Two-electron density-matrix bounds for FSC⁻, (8e, 7o)

The model geometry is Cs, with these bond lengths in Å: C–S 1.54; S–F 2.01. Angle: F–S–C 125°. H is the Coulomb Hamiltonian of 8 electrons in the 7 natural orbitals of a ¹A′ CASSCF/def2-TZVP solution, with 12 inner orbitals (10 a′, 2 a″) kept full. This finite model is defined by its integrals in double precision, and its lower bounds say nothing about the continuum.

Orbitals (Cs labels; main atomic weights):
1 (a′): on C; C 2s 69%, C 2p 19%
2 (a′): σ(C–S); S 3p 47%, C 2p 46%
3 (a″): π(C–S); S 3p 68%, C 2p 30%
4 (a′): in-plane π(C–S); C 2p 45%, S 3p 43%
5 (a′): in-plane π*(C–S); C 2p 53%, S 3p 39%
6 (a″): π*(C–S); C 2p 68%, S 3p 29%
7 (a′): σ*(C–S); S 3p 36%, C 2p 30%

The determinant Φ with occupations |2222000⟩ lies at −534.8122 hartree. E is H's lowest singlet eigenvalue, in millihartree (mEh) from there, and −E will be called the correlation energy. How closely does each positivity condition bound E, and what does it forbid?

Energy bounds are rounded outwards (lower ones down, upper ones up). The gaps and percentages that follow come from the printed numbers, and are rounded down where marked ≥.

⟨H⟩ is linear in the one- and two-electron density matrices (the moments), so its minimum under conditions that every state obeys is a lower bound, here certified in interval arithmetic. The minimizing moments are called the optimum. With annihilators a, occupations n = a†a and their total N, ⟨B†B⟩ ≥ 0 for any linear combination B of monomials aa (D), a†a† (Q) or a†a (G). For aaa (T1) or a†aa (T2), the three-electron terms cancel in ⟨B†B + BB†⟩ ≥ 0. The moments are spin-invariant, and obey the sum rules ⟨X(N − 8)⟩ = ⟨XS_z⟩ = 0 for X = 1 or a†a. So the 8 electrons form 10 singlet and 18 triplet pairs, and the 6 holes 6 and 9. The 365 distinct moments fill blocks of these sizes.
operators | A′ | A″
D, Q, spin 0 | 18 | 10
D, Q, spin 1 | 11 | 10
G, spin 0 | 29 | 20
G, spin 1 | 29 | 20
T1, spin 1/2 | 60 | 52
T1, spin 3/2 | 15 | 20
T2, spin 1/2 | 185 | 158
T2, spin 3/2 | 75 | 72

H couples Φ by V = 171 mEh to a function with occupations |2211110⟩ that lies Δ = 858 above it, so those two alone reach about Δ/2 − √(V² + Δ²/4) = −33. Full CI (260 ¹A′ functions) gives a state Ψ with the leading weights |2222000⟩ 0.921, |2211110⟩ 0.018, |2220200⟩ 0.016, |2202020⟩ 0.012, |2121101⟩ 0.0078, |2112011⟩ 0.0074 and occupations 1.983, 1.974, 1.944, 1.934, 0.071, 0.067, 0.027. Ψ proves E ≤ −103.025 and is numerically exact, so a lower bound's gap to that is its own slack. Among cheaper upper bounds, CISD (51 functions) gives −94.4, CISDT (134 functions) gives −96.7 and CISDTQ (222 functions) gives −102.60.

In the ladder, Pauli caps each spin orbital at one electron. An eigenvalue is the least value of a condition's mean square over B with coefficients of norm 1, and the last column has those below −10⁻⁵ of the next two conditions, at each optimum.
conditions | E ≥ | gap | gap over −E | seconds | eigenvalues
D | −2767 | 2663.975 | 2586% | 0.06 | Q −2.9, G −12
D+Pauli | −2127 | 2023.975 | 1965% | 0.06 | Q −1.0, G −5.4
DQ | −593 | 489.975 | 476% | 0.08 | G −1.3, T1 −0.29
DG | −129.3 | 26.275 | 26% | 0.1 | Q −0.069, T1 −0.057
DQG | −110.67 | 7.645 | 7.4% | 0.2 | T1 −0.0075, T2 −0.013
DQG+T1 | −107.25 | 4.225 | 4.1% | 0.3 | T2 −0.0033
DQG+T2 | −103.686 | 0.661 | 0.64% | 1.8 | –
DQG+T1+T2 | −103.686 | 0.661 | 0.64% | 2.5 | –

D alone lets orbital 1 [on C] hold 3.67 electrons, and Pauli closes 24% of the D gap.

The D+Pauli optimum violates Q, for example on orbital 2 [σ(C–S)]. For B = a†₂↑a†₂↓, B†B = (1−n₂↑)(1−n₂↓) = 1 − n₂↑ − n₂↓ + n₂↑n₂↓ has the mean 0.004 in Ψ, but −0.614 in that optimum. In all, Q closes 76% of the D+Pauli gap. Imposing this inequality alone gives E ≥ −2105, or 1.4% of the gain from Q.

The DQ optimum violates G, for example on orbitals 2 [σ(C–S)], 4 [in-plane π(C–S)], 5 [in-plane π*(C–S)] and 7 [σ*(C–S)]. Take B₁ = a†₅↑a₄↑, B₂ = a†₄↓a₅↓ and B₃ = a†₂↑a₇↑.
rounded mean of | Ψ | DQ
B₁†B₁ = n₄↑(1−n₅↑) = n₄↑ − n₄↑n₅↑ | 0.962 | 0.843
B₂†B₂ = (1−n₄↓)n₅↓ = n₅↓ − n₄↓n₅↓ | 0.031 | 0.149
B₃†B₃ = (1−n₂↑)n₇↑ = n₇↑ − n₂↑n₇↑ | 0.012 | 0.141
B₁†B₂ = a†₄↑a₅↑a†₄↓a₅↓ = a†₄↑a†₄↓a₅↓a₅↑ | −0.130 | −0.355
B₁†B₃ = a†₄↑a₅↑a†₂↑a₇↑ = −a†₂↑a†₄↑a₇↑a₅↑ | 0.037 | 0.342
B₂†B₃ = a†₅↓a₄↓a†₂↑a₇↑ = −a†₂↑a†₅↓a₇↑a₄↓ | −0.012 | 0.005
For B = B₁ + B₂ − B₃, the last column gives ⟨B†B⟩ = 0.843 + 0.149 + 0.141 − 2×0.355 − 2×0.342 − 2×0.005 = −0.271, against 0.695 in Ψ. In all, G closes 98% of the DQ gap. Imposing this 3×3 block alone gives E ≥ −571, or 4.6% of the gain from G. All of G on these 4 orbitals gives E ≥ −447, or 30% of that gain.

The DG optimum violates Q, for example on orbitals 1 [on C], 4 [in-plane π(C–S)] and 5 [in-plane π*(C–S)]. Take B₁ = a†₅↑a†₅↓, B₂ = a†₄↑a†₄↓ and B₃ = a†₁↑a†₁↓.
rounded mean of | Ψ | DG
B₁†B₁ = (1−n₅↑)(1−n₅↓) = 1 − n₅↑ − n₅↓ + n₅↑n₅↓ | 0.951 | 0.944
B₂†B₂ = (1−n₄↑)(1−n₄↓) = 1 − n₄↑ − n₄↓ + n₄↑n₄↓ | 0.019 | 0.021
B₃†B₃ = (1−n₁↑)(1−n₁↓) = 1 − n₁↑ − n₁↓ + n₁↑n₁↓ | 0.008 | 0.013
B₁†B₂ = a₅↓a₅↑a†₄↑a†₄↓ = a†₄↑a†₄↓a₅↓a₅↑ | −0.130 | −0.165
B₁†B₃ = a₅↓a₅↑a†₁↑a†₁↓ = a†₁↑a†₁↓a₅↓a₅↑ | −0.051 | −0.128
B₂†B₃ = a₄↓a₄↑a†₁↑a†₁↓ = a†₁↑a†₁↓a₄↓a₄↑ | 0.008 | 0.000
For B = B₁ + 3B₂ + 3B₃, the last column gives ⟨B†B⟩ = 0.944 + 9×0.021 + 9×0.013 − 6×0.165 − 6×0.128 + 18×0.000 = −0.508, against 0.252 in Ψ. In all, Q closes 71% of the DG gap. Imposing this 3×3 block alone gives E ≥ −127.8, or 8.1% of the gain from Q. All of Q on these 3 orbitals gives E ≥ −126.9, or 13% of that gain.

The DQG optimum violates T1, for example on orbitals 1 [on C], 3 [π(C–S)], 4 [in-plane π(C–S)], 5 [in-plane π*(C–S)] and 6 [π*(C–S)]. Take B₁ = a₄↑a₃↑a₁↑ and B₂ = a₆↑a₅↑a₁↑ (braces are anticommutators).
rounded mean of | Ψ | DQG
{B₁†, B₁} = n₁↑n₃↑n₄↑ + (1−n₁↑)(1−n₃↑)(1−n₄↑) = 1 − n₁↑ − n₃↑ − n₄↑ + n₁↑n₃↑ + n₁↑n₄↑ + n₃↑n₄↑ | 0.9348 | 0.9303
{B₂†, B₂} = n₁↑n₅↑n₆↑ + (1−n₁↑)(1−n₅↑)(1−n₆↑) | 0.0041 | −0.0003
{B₁†, B₂} = [n₁↑ + (1−n₁↑)]a†₃↑a†₄↑a₆↑a₅↑ = a†₃↑a†₄↑a₆↑a₅↑ | −0.0489 | −0.0445
The last column's −0.0003 for B₂ is already impossible, and the cross term makes it worse. For B = B₁ + 13B₂, ⟨B†B + BB†⟩ = 0.9303 − 169×0.0003 − 26×0.0445 = −0.2774, against 0.3563 in Ψ. In all, T1 closes 45% of the DQG gap. Imposing this 2×2 block alone gives E ≥ −110.56, or 3.2% of the gain from T1. All of T1 on these 5 orbitals gives E ≥ −109.83, or 25% of that gain.

The DQG optimum violates T2, for example on orbitals 1 [on C], 3 [π(C–S)] and 5 [in-plane π*(C–S)]. Take B₁ = a†₃↑a₅↑a₁↑ and B₂ = a†₃↓a₅↓a₁↑.
rounded mean of | Ψ | DQG
{B₁†, B₁} = n₁↑(1−n₃↑)n₅↑ + (1−n₁↑)n₃↑(1−n₅↑) = n₃↑ − n₁↑n₃↑ + n₁↑n₅↑ − n₃↑n₅↑ | 0.0101 | 0.0041
{B₂†, B₂} = n₁↑(1−n₃↓)n₅↓ + (1−n₁↑)n₃↓(1−n₅↓) | 0.0102 | 0.0031
{B₁†, B₂} = −[n₁↑ + (1−n₁↑)]a†₃↓a†₅↑a₅↓a₃↑ = −a†₃↓a†₅↑a₅↓a₃↑ | −0.0028 | −0.0057
In the last column the cross term's size exceeds the Cauchy–Schwarz limit √(0.0041×0.0031) = 0.0036. For B = B₁ + B₂, ⟨B†B + BB†⟩ = 0.0041 + 0.0031 − 2×0.0057 = −0.0042, against 0.0147 in Ψ. In all, T2 closes 91% of the DQG gap. Imposing this 2×2 block alone gives E ≥ −110.64, or 0.4% of the gain from T2. All of T2 on these 3 orbitals gives E ≥ −110.44, or 3.3% of that gain.

The DQG+T1 optimum violates T2, for example on orbitals 1 [on C], 2 [σ(C–S)] and 7 [σ*(C–S)]. Take B₁ = a†₁↓a₇↑a₂↑ and B₂ = a†₁↓a₇↑a₁↑.
rounded mean of | Ψ | DQG+T1
{B₁†, B₁} = (1−n₁↓)n₂↑n₇↑ + n₁↓(1−n₂↑)(1−n₇↑) = n₁↓ − n₁↓n₂↑ − n₁↓n₇↑ + n₂↑n₇↑ | 0.00089 | 0.00129
{B₂†, B₂} = n₁↑(1−n₁↓)n₇↑ + (1−n₁↑)n₁↓(1−n₇↑) | 0.00042 | 0.00086
{B₁†, B₂} = [(1−n₁↓)n₇↑ − n₁↓(1−n₇↑)]a†₂↑a₁↑ = −(n₁↓ − n₇↑)a†₂↑a₁↑ | −0.00015 | 0.00117
In the last column the cross term's size exceeds the Cauchy–Schwarz limit √(0.00129×0.00086) = 0.00105. For B = B₁ − B₂, ⟨B†B + BB†⟩ = 0.00129 + 0.00086 − 2×0.00117 = −0.00019, against 0.00161 in Ψ. In all, T2 closes 84% of the DQG+T1 gap. Imposing this 2×2 block alone gains next to nothing. All of T2 on these 3 orbitals gives E ≥ −107.19, or 1.7% of the gain from T2.

The optima's moments, here and above, are uncertified. In this selection, n with no arrow counts both spins, and S is an orbital's spin.
rounded mean of | Ψ | DQG+T1+T2 | DQG+T1 | DQG | DQ
n₁ | 1.983 | 1.983 | 1.980 | 1.975 | 1.959
n₂ | 1.974 | 1.974 | 1.971 | 1.969 | 1.712
n₃ | 1.944 | 1.942 | 1.939 | 1.937 | 1.685
n₄ | 1.934 | 1.932 | 1.927 | 1.925 | 1.700
n₅ | 0.071 | 0.072 | 0.079 | 0.084 | 0.311
n₆ | 0.067 | 0.069 | 0.076 | 0.079 | 0.338
n₇ | 0.027 | 0.027 | 0.029 | 0.031 | 0.294
a†₅↑a†₅↓a₄↓a₄↑ | −0.130 | −0.131 | −0.137 | −0.138 | −0.355
a†₆↑a†₆↓a₃↓a₃↑ | −0.111 | −0.113 | −0.118 | −0.119 | −0.328
a†₆↑a†₆↓a₁↓a₁↑ | −0.068 | −0.068 | −0.071 | −0.074 | −0.093
S₃·S₆ | −0.017 | −0.017 | −0.017 | −0.014 | −0.032
S₂·S₇ | −0.011 | −0.011 | −0.012 | −0.011 | −0.002

So −103.686 ≤ E ≤ −103.025. CISD provably holds at least 94.4/110.67 ≥ 85.2% of the correlation energy by DQG, and 94.4/103.686 ≥ 91.0% by DQG+T1+T2.